Ground-state phase diagram of the Ising model on the strained kagome lattice

The infinite strained kagome lattice has sites (1,−1), (1,1) of type A and (2,0) of type B, repeated with periods (4,0) and (2,2), with metric R² = x² + 4y². Each site has a spin σ = ±1, and H = Σ J σᵢσⱼ, counting each pair once, with couplings labelled by symmetry class.

class | R² | example | pairs per site
1 | 4 | (−1,1) to (1,1), A–A | 2/3
2 | 5 | (1,1) to (2,0), A–B | 4/3
3 | 13 | (1,1) to (−2,0), A–B | 4/3
4′ | 16 | (−3,1) to (1,1), A–A, a site at its midpoint | 2/3

Bound the ground-state energy per site, E₀, for all real J₁, J₂, J₃ and J₄′.

With spatial averages C = ⟨σᵢσⱼ⟩, the energy per site is E = (2/3)J₁C₁ + (4/3)J₂C₂ + (4/3)J₃C₃ + (2/3)J₄′C₄′. An inequality that holds in every state of a small cluster can be averaged over all the cluster's symmetry images. That makes it a linear constraint on these moments in any configuration, periodic or not. Below, a, b, c, … are the values on a cluster's sites, in order, and brackets give the classes of their pairs.

On the straight row a (−1,1), b (1,1), c (3,1) [ab, bc in class 1; ac in 4′], ⟨(a−b+c)²⟩ = 3 − 4C₁ + 2C₄′ ≥ 1, as the sum is odd, so L₁ = 1 − 2C₁ + C₄′ ≥ 0.
On the triangle a (2,0), b (−1,1), c (1,1) [bc in 1; ac in 2; ab in 3], (a+b−c)² ≥ 1 gives L₂ = 1 − C₁ − C₂ + C₃ ≥ 0.
On the sites of L₂, (a−b+c)² ≥ 1 gives L₃ = 1 − C₁ + C₂ − C₃ ≥ 0.
On (2,0), (−1,1), (3,1) [ac in 2; ab in 3; bc in 4′], (b+c−a)² ≥ 1 gives L₄ = 1 − C₂ − C₃ + C₄′ ≥ 0.
On the sites of L₄, (a+b−c)² ≥ 1 gives L₅ = 1 − C₂ + C₃ − C₄′ ≥ 0.
On the sites of L₄, (a−b+c)² ≥ 1 gives L₆ = 1 + C₂ − C₃ − C₄′ ≥ 0.
On the sites of L₄, (a+b+c)² ≥ 1 gives L₇ = 1 + C₂ + C₃ + C₄′ ≥ 0.
On (−1,1), (1,1), (0,2) [ab in 1; ac, bc in 2], (a+b−c)² ≥ 1 gives L₈ = 1 + C₁ − 2C₂ ≥ 0.
On the sites of L₂, (b+c−a)² ≥ 1 gives L₉ = 1 + C₁ − C₂ − C₃ ≥ 0.
On the sites of L₂, (a+b+c)² ≥ 1 gives L₁₀ = 1 + C₁ + C₂ + C₃ ≥ 0.
On the sites of L₈, (a+b+c)² ≥ 1 gives L₁₁ = 1 + C₁ + 2C₂ ≥ 0.
On the sites of L₁, (a+b+c)² ≥ 1 gives L₁₂ = 1 + 2C₁ + C₄′ ≥ 0.

These enclose a polytope with 9 vertices. As E is linear, its least value at a vertex bounds E₀ from below.

vertex | k with Lₖ = 0 | C₁ | C₂ | C₃ | C₄′ | E
I | 1, 2, 3, 4, 5, 6, 8, 9 | 1 | 1 | 1 | 1 | (2J₁ + 4J₂ + 4J₃ + 2J₄′)/3
II | 1, 2, 3, 5, 6, 7, 10, 11 | 1 | −1 | −1 | 1 | (2J₁ − 4J₂ − 4J₃ + 2J₄′)/3
III | 5, 6, 8, 9, 10, 11, 12 | −1 | 0 | 0 | 1 | (2J₄′ − 2J₁)/3
IV | 1, 2, 4, 7, 8, 12 | 0 | 1/2 | −1/2 | −1 | (2J₂ − 2J₃ − 2J₄′)/3
V | 1, 3, 4, 7, 11, 12 | 0 | −1/2 | 1/2 | −1 | (2J₃ − 2J₂ − 2J₄′)/3
VI | 4, 8, 9, 12 | −1/3 | 1/3 | 1/3 | −1/3 | (4J₂ + 4J₃ − 2J₁ − 2J₄′)/9
VII | 2, 5, 7, 8, 10, 12 | −1/3 | 1/3 | −1 | −1/3 | (4J₂ − 2J₁ − 12J₃ − 2J₄′)/9
VIII | 3, 4, 6, 9, 11, 12 | −1/3 | −1/3 | 1 | −1/3 | (12J₃ − 2J₁ − 4J₂ − 2J₄′)/9
IX | 7, 10, 11, 12 | −1/3 | −1/3 | −1/3 | −1/3 | (−2J₁ − 4J₂ − 4J₃ − 2J₄′)/9

Periodic structures realize these:
I: σ = +1 everywhere.
II: σ = +1 on type A and σ = −1 on type B.
III: σ = −1 only where x − y ≡ 0 mod 4 (3-site cell).
IV: σ = −1 only where x − y ≡ 0, 6 mod 8 (6-site cell).
V: σ = −1 only where 3x + y ≡ 0, 2 mod 8 (6-site cell).
VI: σ = −1 only where x ≡ 1 mod 6 (9-site cell).
VII: σ = −1 only where x ≡ 0, 1, 2 mod 6 (9-site cell).
VIII: σ = −1 only where x ≡ 0 mod 3 (9-site cell).
IX: σ = −1 only where x ≡ 1, 3 mod 6 (9-site cell).

As all 9 are realized, the bound is always exact. A realized vertex is a ground state wherever no adjacent vertex (in brackets) is lower, for example:
VII: J₁ + J₂ + 3J₃ + J₄′ ≥ 0 (I), J₁ + J₄′ ≥ 2J₂ (II), 3J₃ + 2J₄′ ≥ J₁ + J₂ (III), J₁ + J₂ + 3J₃ ≥ 2J₄′ (IV), J₃ ≥ J₂ (IX).
VIII: J₁ + 2J₂ + J₄′ ≥ 0 (I), J₁ + J₄′ ≥ J₂ + 3J₃ (II), J₂ + 2J₄′ ≥ J₁ + 3J₃ (III), J₁ ≥ J₂ + 3J₃ + 2J₄′ (V), J₂ ≥ J₃ (VI).
IX: J₁ + J₄′ ≥ J₂ + J₃ (II), J₂ + J₃ + 2J₄′ ≥ J₁ (III), J₁ + 5J₃ ≥ J₂ + 2J₄′ (V), J₂ ≥ J₃ (VII).

The last table starts from the box in which each moment has its own range, and admits the Lₖ by cluster size. It counts the region's vertices and those that a structure realizes. The searches whose results were kept took 0.3 s.

inequalities | vertices | realized | relative volume
none | 16 | 2 | 10.8
up to 3 sites | 9 | 9 | 1.00